Bosons with pair hopping on the edge-centred diamond lattice at filling 1

Each site of the infinite edge-centred diamond lattice (a B site divides each bond of a diamond lattice of A sites) holds any number of bosons, n = b†b. An A site (1/3 of all) has 4 neighbours, and a B site has 2 neighbours.
H = −Σ_⟨ij⟩ K_ij + Σ u_i, with K_ij = b_i†b_j + ¼b_i†²b_j² + h.c. and u = (5/2)n(n − 1).
Bound e, the lowest energy per site at mean density ⟨n⟩ = 1.

Bounds and percentage ranges are rounded outwards (lower ends down, upper ends up). Gaps and other percentages come from the printed numbers.

Anderson's bound writes H as a sum of overlapping cluster Hamiltonians h, each at least its lowest level. A chemical potential handles the density: replacing u by v = u − 0.5n shifts e by −0.5. Each h conserves N = Σ n, so small N can be diagonalized (levels at or near the minimum are rounded down, to certified floors). For the tail of large N, h is bounded by a sum of one-site floors, since K_ij ≤ κ_i + κ_j with κ = ¾n + ¼n².
A bond, from A to B, has h = −K₁₂ + ¼v₁ + ½v₂. On |0, 2⟩, |1, 1⟩, |2, 0⟩ it is [2, −√2, −1/2; −√2, −3/8, −√2; −1/2, −√2, 1]. For N = 0…4 the lowest levels are 0, −1.189, −1.8247, −1.816, −1.198. For whole n the floor is 0.375n² − 1.5n ≥ n − 4.125 on A and n² − 2.25n ≥ n − 2.5 on B, so h ≥ N − 6.625, which is at least −1.625 from N = 5 on. So e ≥ 0.5 + 4/3 × (−1.8247) ≥ −1.933.

For the star of bonds around an A site, let h be u + 0.24n at the centre, plus the mean of 2u + 0.48n − 4K over its 4 neighbours. For N = 0…9 the lowest levels are 0, −1.821, −2.988, −3.761, −4.1651, −4.1649, −3.703, −2.783, −1.423, 0.368. For whole n the floor is 1.5n² − 5.26n ≥ 1.8n − 8.12 on the centre and n² − 1.88n ≥ 1.8n − 3.36 on each of 4 tips, so h ≥ 1.8N − 21.56, which is at least −3.56 from N = 10 on. The stars add up to H with u replaced by u + 0.24n, so e ≥ −0.24 + 1/3 × (−4.1651) ≥ −1.629.

Trial states bound e from above. The best Gutzwiller product of one-site states that was found has probabilities P(0), P(1), … ≈ 0.199, 0.495, 0.247, 0.052, 0.006, 0.001, <0.001, … with |⟨b⟩| = 1.05 on A, and 0.275, 0.557, 0.149, 0.018, 0.001, <0.001, … with |⟨b⟩| = 0.90 on B. From its unrounded amplitudes, on-site energy 1.4462 and hopping −2.8409 give e ≤ −1.394. Products of clusters of 2 and 1 sites, holding 1/4 of the bonds, give −1.411. Those of 4 sites, holding 9/16 of the bonds, give −1.436.

In the table, a cluster's bonds first have equal weights within a class, each with its share of its ends. Then each u, n and bond gets its own weight. The chemical potential is optimized for every entry. Sectors up to the listed N (lower for a row's smaller clusters) are certified one by one, on symmetric states, which hold the lowest level by Perron–Frobenius. A double star is a bond and every bond that touches it. An asterisk means that the tail's floor is reached, so a higher N could do better. Gaps from the reweighted bounds to −1.436 are relative to T = 2.82, the size of the hopping energy in the cluster product.
clusters | sites | N ≤ | states in the largest sector | e ≥ (equal) | e ≥ (reweighted) | gap | seconds
bonds | 2 | 24 | 25 | −1.933 | −1.933 | 18% | 0.1
stars | 5, 3 | 13 | 194 | −1.668 | −1.629 | 6.8% | 0.4
double stars | 6 | 23 | 21436 | −1.613 | −1.596* | 5.7% | 14

For the double stars, leaving the weights of n, of u or of the bonds unoptimized gives −1.598, −1.610 or −1.607. With all weights free, also making equivalent sites agree on every P(n) up to n = 4 gives −1.595. Thus −1.595 ≤ e ≤ −1.436, and the Gutzwiller bound is too high by 1.4% to 7.2% of T.

With the hopping scaled by s, using reweighted stars:
s | e ≥ | Gutzwiller e ≤ | its largest |⟨b⟩|
1/4 | −0.089 | 0.000 | 0
1/2 | −0.416 (limited by the tail) | −0.197 | 0.85
3/4 | −0.957 | −0.727 | 0.99
5/4 | −2.368 | −2.135 | 1.08
As e is concave in s, the true hopping energy at s = 1 is at least (−2.368 + 1.436)/0.25 = −3.728 and at most (−1.436 + 0.416)/0.5 = −2.04.